Exact dimer ground states of a spin-(1, 1, ½, ½) chain with two dimers per cell

Each cell n ∈ ℤ has spins aₙ, bₙ, cₙ and dₙ of lengths 1, 1, ½ and ½ (ħ = 1), in that order. With Tₙ = aₙ + bₙ and Uₙ = cₙ + dₙ,

H = D + λV, D = Σₙ [0.5 Tₙ² + Uₙ²], V = Σₙ [cₙ·Tₙ₊₁ − cₙ·Tₙ].

Singlets on these dimers have energy 0. Bracket the range −λ₋ ≤ λ ≤ λ₊ in which no state is lower.

Bounds are rounded outwards (lower ones down, upper ones up), but values after ≈ are rounded to the nearest. Percentages come from the printed bounds.

If C is a spin, or a sum of spins, outside a dimer of total spin T, and has length at most ℓ, then −r T²/2 ≤ C·T ≤ ℓ T²/2, with r = 1 for ℓ = ½ and ℓ + 1 otherwise, the triplet being the worst case. H ≥ 0 as long as each dimer's term in D pays for its terms in λV.

For λ > 0, the terms of V, grouped by dimer, obey cₙ₋₁·Tₙ − cₙ·Tₙ ≥ −(1 + 1/2) Tₙ²/2, so λ₊ ≥ 2/3. H is also the sum of the translates of

0.5 T₂² + 0.75 U₁² + 0.25 U₂² + λ[c₁·T₂ − c₂·T₂],

which on c₁…d₂ first turns negative at |λ| = 1.8297 for total spin 0, 1.2608 for 1, 1.5551 for 2 and 1.7343 for 3 (and no sooner for any other), so λ₊ ≥ 1.26.

Any state with ⟨λV⟩ < 0 wins once |λ| > ⟨D⟩/|⟨V⟩|. Trial states that gained little or nothing are left out. As a product state that repeats every two cells, couple a₂ + c₂ (spin 3/2) with d₂ to total spin 1, pointing down, so that ⟨a₂·d₂⟩ = −5/6, ⟨c₂·d₂⟩ = −5/12, ⟨aᶻ₂⟩ = −5/6, ⟨cᶻ₂⟩ = −5/12 and ⟨dᶻ₂⟩ = 1/4; point a₁, b₁, c₁ up and d₁, b₂ down. Per cell this has ⟨D⟩ = 15/4 and ⟨V⟩ = −11/6, so λ₊ ≤ 45/22 ≈ 2.0455. The best state of a finite run, with singlets elsewhere, gives λ₊ ≤ 2 on c₁…b₂ (total spin 1), 1.5592 on c₁…d₂ (1), 1.5591 on c₁…b₃ (0) and 1.4054 on c₁…d₃ (0). Matrix-product states of bond dimension χ give λ₊ ≤ 1.5039/1.1041 ≤ 1.3622 (χ = 8), 1.4913/1.1006 ≤ 1.355 (χ = 16) and 1.4923/1.1041 ≤ 1.3516 (χ = 32). The shares printed above for c₁…d₂ are rounded, so its optimized bound below is higher. Sharing each term among its copies in a cluster, equally or optimally, gives these lower bounds on λ₊:

best cluster tried of each length | equal shares | optimized | short of 1.3516 by | time
c₁…c₂ | 1.231 | 1.231 | 8.9% | 0.02 s
c₁…d₂ | 1.205 | 1.262 | 6.6% | 0.03 s
b₁…d₂ | 1.205 | 1.262 | 6.6% | 0.06 s
b₁…a₃ | 1.205 | 1.262 | 6.6% | 0.1 s
c₁…c₃ | 1.231 | 1.285 | 4.9% | 0.9 s
b₁…c₃ | 1.231 | 1.285 | 4.9% | 9 s

So 1.285 ≤ λ₊ ≤ 1.3516. The lower bound comes from the row c₁…c₃, and the upper from the state with χ = 32, by separate certificates that are not printed.

For λ < 0, the terms of −V, grouped by dimer, obey cₙ·Tₙ − cₙ₋₁·Tₙ ≥ −(1 + 1/2) Tₙ²/2, so λ₋ ≥ 2/3. H is also the sum of the translates of

0.5 T₂² + 0.25 U₁² + 0.75 U₂² + λ[c₁·T₂ − c₂·T₂],

which on c₁…d₂ first turns negative at |λ| = 1.8297 for total spin 0, 1.2608 for 1, 1.5551 for 2 and 1.7343 for 3 (and no sooner for any other), so λ₋ ≥ 1.26.

As a product state that repeats every two cells, couple c₂ + a₃ (spin 3/2) with d₂ to total spin 1, pointing up, so that ⟨c₂·d₂⟩ = −5/12, ⟨d₂·a₃⟩ = −5/6, ⟨cᶻ₂⟩ = 5/12, ⟨aᶻ₃⟩ = 5/6 and ⟨dᶻ₂⟩ = −1/4; point b₁, d₁ up and c₁, a₂, b₂ down. Per cell this has ⟨D⟩ = 15/4 and ⟨V⟩ = 11/6, so λ₋ ≤ 45/22 ≈ 2.0455. Finite runs give λ₋ ≤ 2 on a₁…d₁ (total spin 1), 1.5592 on c₁…d₂ (1), 1.5591 on a₁…d₂ (0) and 1.4054 on c₁…d₃ (0). Matrix-product states give λ₋ ≤ 1.5033/1.1037 ≤ 1.3621 (χ = 8), 1.4913/1.1006 ≤ 1.355 (χ = 16) and 1.4923/1.1041 ≤ 1.3516 (χ = 32). The shares printed above for c₁…d₂ are rounded, so its optimized bound below is higher. Clusters give these lower bounds on λ₋:

best cluster tried of each length | equal shares | optimized | short of 1.3516 by | time
c₁…c₂ | 0.869 | 0.869 | 36% | 0.02 s
c₁…d₂ | 1.205 | 1.262 | 6.6% | 0.03 s
b₁…d₂ | 1.205 | 1.262 | 6.6% | 0.04 s
b₁…a₃ | 1.205 | 1.262 | 6.6% | 0.2 s
c₁…c₃ | 0.869 | 1.283 | 5.1% | 0.7 s
c₁…d₃ | 1.228 | 1.285 | 4.9% | 3 s

So 1.285 ≤ λ₋ ≤ 1.3516. The lower bound comes from the row c₁…d₃, and the upper from the state with χ = 32, by separate certificates that are not printed.